Effective mass along ∇x from the ground state's density, in a centred rectangular lattice with plane group c2mm

In the infinite continuum, H = −∇² + (∇²√ρ)/√ρ has ground state √ρ, where

ρ = 1 + 0.4 C₁ − 0.6 C₂
C₁ = cos 2y
C₂ = cos x cos 3y

The coordinates are the phases of the reciprocal basis vectors, in which ∇² = ∂x² + 0.5∂y². For small k along ∇x the lowest band is φ|k|². Bound φ = m/m*, which is also a mean-field condensate's superfluid fraction at this density.

Bounds are rounded outwards (lower ones down, upper ones up). Percentages come from the printed numbers.

For periodic u, the state √ρ exp(iκ(x + u)) has energy κ²J, where J = ⟨ρ|∇(x + u)|²⟩ is a mean over the cell. The best u is exact to order κ², so φ = min J. Subdivision and a term-by-term estimate prove 0.16 ≤ ρ ≤ 2, so φ ≥ 0.16. By Cauchy–Schwarz, any conserved current also gives a lower bound. A uniform one gives φ ≥ 1/⟨1/ρ⟩ ≥ 0.76, and straight streamlines (Leggett) the mean of each line's harmonic mean, φ ≥ 0.89. At fixed x, ρ averages to 1, so no u(x) improves on φ ≤ 1.

Any u has a residual r = ∇·ρ∇(x + u), and correcting it would lower J by exactly ⟨r (−∇·ρ∇)⁻¹ r⟩. Replacing ρ there by its extremes puts the minimum between J − R/0.16 and J − R/2, where R = ⟨r (−∇²)⁻¹ r⟩. These five waves are needed, with −∇²f = tf:

wave | t | mean square
f₁ = sin x cos 3y | 5.5 | 1/4
f₂ = sin x cos y | 1.5 | 1/4
f₃ = sin 2x | 4 | 1/2
f₄ = sin x cos 5y | 13.5 | 1/4
f₅ = sin 2x cos 6y | 22 | 1/4

∇x·∇C₁ = 0 and ∇x·∇C₂ = −f₁. So u = 0 has r = 0.6 f₁ and R = 0.6²×(1/4)/5.5 ≈ 0.01636, giving 0.897 ≤ φ ≤ 0.992. Next vary u in f₁.

−∇·(C₁∇f₁) = (5/4) f₂ + (17/4) f₄
−∇·(C₂∇f₁) = (1/2) f₃ + (11/4) f₅

With coefficient c₁, J = 1 − 0.3 c₁ + 1.375 c₁². Near its minimum, u = 0.11 f₁ has J ≈ 0.98364 and
r = −0.005 f₁ − 0.055 f₂ + 0.033 f₃ − 0.187 f₄ + 0.1815 f₅.
Then R ≈ 0.00166 (its largest parts being 39% from f₄, 30% from f₂ and 23% from f₅), so 0.9732 ≤ φ ≤ 0.9829. The best u has the symmetry of ∇x·∇ρ, and all such waves up to a cutoff give:

symmetrized waves in u | J ≤ | φ ≥ | φ ≤ | width/(1 − φ) | time
3 with t ≤ 5.5 | 0.9831 | 0.9760 | 0.9825 | 35% | 0.7 ms
8 with t ≤ 13.5 | 0.9823 | 0.9790 | 0.9820 | 16% | 0.7 ms
18 with t ≤ 34 | 0.98169 | 0.98097 | 0.98164 | 3.6% | 0.7 ms
40 with t ≤ 72 | 0.981534 | 0.981503 | 0.981531 | 0.15% | 0.9 ms
89 with t ≤ 162 | 0.9815259 | 0.9815245 | 0.9815258 | 0.0070% | 1 ms
196 with t ≤ 354 | 0.98152549 | 0.98152547 | 0.98152549 | 0.00011% | 2 ms

So 1.01882224 ≤ m*/m ≤ 1.01882227. Second order in ρ − 1 gives 1 − 0.01636, which is provably too high, by about 11% of 1 − φ. Along ∇y, φ lies in [0.8091, 0.8092], so that direction is heavier.

Changing the modulation gives:

ρ | second order | certified φ
1 + 0.2 C₁ − 0.3 C₂ | 0.9959 | [0.9958, 0.9959]
1 − 0.6 C₂ | 0.9836 | [0.9830, 0.9831]
1 + 0.4 C₁ | 1 | 1